A moment hierarchy for spins 5/2 on a 13-site fragment of the kagome lattice

All 13 sites have spin s = 5/2. H = Σ J Sᵢ·Sⱼ over 16 bonds:
J = 1 on 1–2, 1–3, 2–3, 2–4, 4–7, 4–8, 5–6, 6–7, 6–10, 7–8, 7–10, 8–9, 10–12, 11–12, 11–13, 12–13
It has 1.3×10¹⁰ states and 8 site symmetries. Enclose its ground-state energy E₀.

Bounds are rounded outwards (lower ones down, upper ones up). Gaps and percentages come from the printed bounds.

Luttinger–Tisza. As a matrix, J + diag(μ) ⪰ 0 for μ = 1 on {1,3,5,9,11,13} and 2 on {2,4,6,7,8,10,12}. Then H + ½Σ μSᵢ² is a sum of squares, and E₀ ≥ −½Σ μ s(s+1) = −½(6×1×8.75 + 7×2×8.75) ≥ −87.500. With s² instead, unentangled states have ⟨H⟩ ≥ −62.500.

Or split H into solvable pieces and their symmetry images, and add up the minima. S(A) sums the spins on the sites A:
  0.5 S(1,2,3)² ≥ 0.5×(1/2)×(3/2) = 0.375; likewise S(11,12,13)²
  0.5 S(4,7,8)² ≥ 0.5×(1/2)×(3/2) = 0.375; likewise S(6,7,10)²
  S₂·S₄ ≥ −(5/2)×(5/2 + 1) = −8.75; likewise S₁₀·S₁₂
  S₅·S₆ ≥ −(5/2)×(5/2 + 1) = −8.75; likewise S₈·S₉
Subtract the squares' s(s+1) terms, 6×8.75 = 52.5. So E₀ ≥ 2×0.375 + 2×0.375 − 2×8.75 − 2×8.75 − 52.5 = −86. Luttinger–Tisza's optimum would make 0.5 S(1,2,3)² ≈ 0.00, below its minimum.

Matrix-product states of spin 1/2 keeping 10, 30, 100 and 300 multiplets (9 s) certify E₀ ≤ −75.195, −75.513, −75.519 and −75.519. From below, minimize ⟨H⟩ over moments that obey ⟨O†O⟩ ≥ 0 for O in a growing span of operators, and two commutator conditions that any ground state meets. Quadratics are Sᵢ·Sⱼ, Sᵢ×Sⱼ and the symmetric traceless tensors SᵢᵃSⱼᵇ (also with i = j). Gaps are relative to the best trial energy, −75.519:
  the identity and the 13 spins, which is Luttinger–Tisza with the best μ (31 moments, <0.1 s): E₀ ≥ −87.500, gap 16%
  + quadratics on the 16 bonds (234 moments, <0.1 s): E₀ ≥ −77.295, gap 2.4%
  + quadratics on 32 pairs within distance 2 (507 moments, 0.2 s): E₀ ≥ −76.802, gap 1.7%
  + quadratics on all 78 pairs (934 moments, 0.9 s): E₀ ≥ −76.615, gap 1.5%
  + ⟨[H, Sᵢ·Sⱼ×Sₖ]⟩ = 0 (934 moments, 1 s): E₀ ≥ −76.486, gap 1.3%
  + ⟨[O†, [H, O]]⟩ ≥ 0 (934 moments, 4 s): E₀ ≥ −76.401, gap 1.2%
  + Sᵢ(Sⱼ·Sₖ) and Sᵢ·Sⱼ×Sₖ on connected sites (2055 moments, 9 s): E₀ ≥ −75.863, gap 0.46%
So −5.8357 ≤ E₀/13 ≤ −5.8091. Entanglement gains at least −62.5 + 75.519 = 13.019, and the enclosure's width, 0.344, is 2.6% of that.

The quadratics gain 10.885 in reaching −76.615. That bound falls to −77.262 (6% of the gain lost) without Sᵢ·Sⱼ, falls to −85.831 (85% of the gain lost) without Sᵢ×Sⱼ and falls to −76.623 (under 1% of the gain lost) without the tensors.

Uncertified mean ⟨Sᵢ·Sⱼ⟩ in the last relaxation (trial state in brackets), for 28 of the 78 pairs:
  distance 1: −3.30 (−3.17) on 4 pairs like 1–2, −5.54 (−5.75) on 2 pairs like 1–3, −7.11 (−7.15) on 2 pairs like 2–4, −4.39 (−3.98) on 2 pairs like 4–7, −3.27 (−3.37) on 2 pairs like 4–8, −7.89 (−7.81) on 2 pairs like 5–6, −3.13 (−3.35) on 2 pairs like 6–7
  distance 2: 2.50 (2.40) on 4 pairs like 1–4
  distance 3: −1.53 (−1.27) on 4 pairs like 1–7
  distance 4: 0.99 (1.86) on 4 pairs like 1–6
The pieces' gap of 14% arises as the trial state's unrounded correlations give 0.5 S(1,2,3)² ≈ 1.03 against 0.375, 0.5 S(4,7,8)² ≈ 2.4 against 0.375, S₂·S₄ ≈ −7.2 against −8.75 and S₅·S₆ ≈ −7.81 against −8.75.

With ⟨H⟩ at most the trial energy, quadratics and commutators certify that in any ground state ⟨Sᵢ·Sⱼ⟩, averaged over the 4 pairs like 1–2, is in [−4.55, −1.99], out of [−8.75, 6.25]. Likewise S(S+1) ≤ 33.8, so the total spin is at most 9/2.